Zero-range trimers of two identical ¹⁷³Yb fermions and one ⁴He atom

Two identical ¹⁷³Yb fermions and one ⁴He atom are at rest in the continuum, with orbital angular momentum L = 1. Units are such that ħ²/2m = 4/173 and 1. The ¹⁷³Yb–⁴He pairs alone have zero-range s-wave forces, which act only while the third particle's wave number q is below Λ = 1. The scattering length is a = −30, −200, −3000, ∞, 1000, 300 or 20. Enclose the trimers' energies E = −B.

Bounds and ranges are rounded outwards (lower ends down, upper ends up), with λ rounded up. Percentage excesses and successive ratios come from the printed bounds.

Counting levels. Below the dimer threshold, the number of levels under −B equals the number of eigenvalues above 1 of the Skorniakov–Ter-Martirosian kernel K(q, q′) on 0 < q < Λ (Birman–Schwinger). With k = ħ²/2m, a pair ij and its spectator l have kinetic energy κp² + νq², where κ = kᵢ + kⱼ and ν = kₗ + kᵢkⱼ/κ, and d(q) is the pair's inverse scattering amplitude. Passing a particle k from a pair κ to a pair κ′ contributes w/(π sin φ) times the Legendre function Q₁(z) = z artanh(1/z) − 1, where sin φ = k/√(κκ′) and w counts the exchanges; the signs from Fermi statistics and from odd L cancel:
¹⁷³Yb–⁴He has κ = 177/173 and ν ≈ 0.04572, so d(q) = √(0.04469q² + (173/177)B) − 1/a;
w = 1 and sin φ ≈ 0.9774 give K ≈ 0.3257 Q₁[((177/173)q² + (177/173)q′² + B)/(2qq′)]/√(d(q) d(q′)).
These decimals are rounded, and everything is calculated from the unrounded κ, ν and sin φ.

Scale invariance. At B = 1/a = 0 and without the cut-off, K multiplies q^(is − 1/2) by 2[s cosh(φs) − cot φ sinh(φs)]/[(1 + s²) sin 2φ sinh(πs/2)]. At s = 0 and φ ≈ 1.3578 this becomes 4(1 − φ cot φ)/(π sin 2φ), which is at most λ = 2.177. It falls to 1 at s₀ ∈ [2.26885, 2.26886], so when every a is infinite there is an Efimov tower, with energy ratios tending to exp(2π/s₀) ≈ 15.95. Since Q₁ is positive and falls as B grows, Schur's test rules out levels below −B if d(q) ≥ λq√(ν/κ) for all q < Λ. Take a = −30. The worst q is Λ, so B ≤ κ(λΛ√(ν/κ) + 1/a)² − νΛ² ≤ 0.141.

Sharper tests. A trace of K² or K⁴ below 1 also excludes levels. For two-sided bounds, K is interpolated at n Gauss points on each of about 16 panels (more at shallower depths). Analyticity bounds the error in the Hilbert–Schmidt norm by a δ ∝ 3⁻ⁿ, and no eigenvalue moves by more. For the lowest level:
test | B ≥ | B ≤ | its excess over the best lower bound | time
Schur's test | – | 0.141 | 3774% | <0.01 s
tr K² < 1 | – | 0.00667 | 83% | 0.2 s
tr K⁴ < 1 | – | 0.00395 | 8.5% | 0.2 s
n = 7, δ ≈ 0.70 | – | – | skipped, as δ is large | 0.05 s
n = 10, δ ≈ 0.026 | 0.0028 | 0.0046 | 26% | 0.2 s
n = 14, δ ≈ 0.00032 | 0.003629 | 0.003651 | 0.30% | 0.3 s
n = 19, δ ≈ 1.3×10⁻⁶ | 0.00364002 | 0.00364013 | 0.0030% | 0.5 s
At that level K's largest eigenvalues in size are about 1.000, 0.466, 0.241, 0.135 and 0.079; all but the 1 are slack in the traces. As the depth below threshold shrinks, the three highest eigenvalues rise (uncertified; the trace runs over all, unrounded):
depth | first | second | third | tr K²
0.4 | 0.0653 | 0.00596 | 0.00070 | 0.004303
0.04 | 0.4710 | 0.1351 | 0.0473 | 0.2427
0.004 | 0.9856 | 0.4535 | 0.2325 | 1.257
0.0004 | 1.187 | 0.6665 | 0.4003 | 2.133
4×10⁻⁵ | 1.224 | 0.7276 | 0.4649 | 2.451
4×10⁻⁷ | 1.229 | 0.7377 | 0.4784 | 2.530
4×10⁻⁹ | 1.229 | 0.7378 | 0.4786 | 2.532

The spectrum, with n = 19 (14 for the last column) and up to five levels. Depths are measured from the threshold.
a | threshold B | depths of the levels | any other is shallower than
−30 | 0 | [0.003640, 0.003641] | 5×10⁻¹³
−200 | 0 | [0.008493, 0.008494]; [0.0002903, 0.0002904] | 5×10⁻¹³
−3000 | 0 | [0.009398, 0.009399]; [0.0005187, 0.0005188]; [2.885×10⁻⁵, 2.887×10⁻⁵]; [1.027×10⁻⁶, 1.028×10⁻⁶] | 5×10⁻¹³
∞ | 0 | [0.0094639, 0.0094641]; [0.00053665, 0.00053669]; [3.3445×10⁻⁵, 3.3449×10⁻⁵]; [2.0962×10⁻⁶, 2.0967×10⁻⁶]; [1.3143×10⁻⁷, 1.3148×10⁻⁷] | –
1000 | 1.023×10⁻⁶ | [0.009660, 0.009662]; [0.0005905, 0.0005906]; [4.756×10⁻⁵, 4.757×10⁻⁵]; [5.685×10⁻⁶, 5.687×10⁻⁶]; [9.966×10⁻⁷, 9.968×10⁻⁷] | –
300 | 1.137×10⁻⁵ | [0.01011, 0.01012]; [0.0007153, 0.0007155]; [8.028×10⁻⁵, 8.030×10⁻⁵]; [1.362×10⁻⁵, 1.363×10⁻⁵]; [2.304×10⁻⁶, 2.305×10⁻⁶] | –
20 | 0.002558 | [0.01840, 0.01841]; [0.002777, 0.002778]; [0.0004461, 0.0004462]; [1.226×10⁻⁶, 1.229×10⁻⁶] | 3×10⁻⁷
At a = ∞ successive ratios lie in [17.63, 17.64], [16.04, 16.05], [15.95, 15.96] and [15.94, 15.96], against the limit of about 15.95. At a = −30, −200 and −3000 the trimer is Borromean, as no pair binds.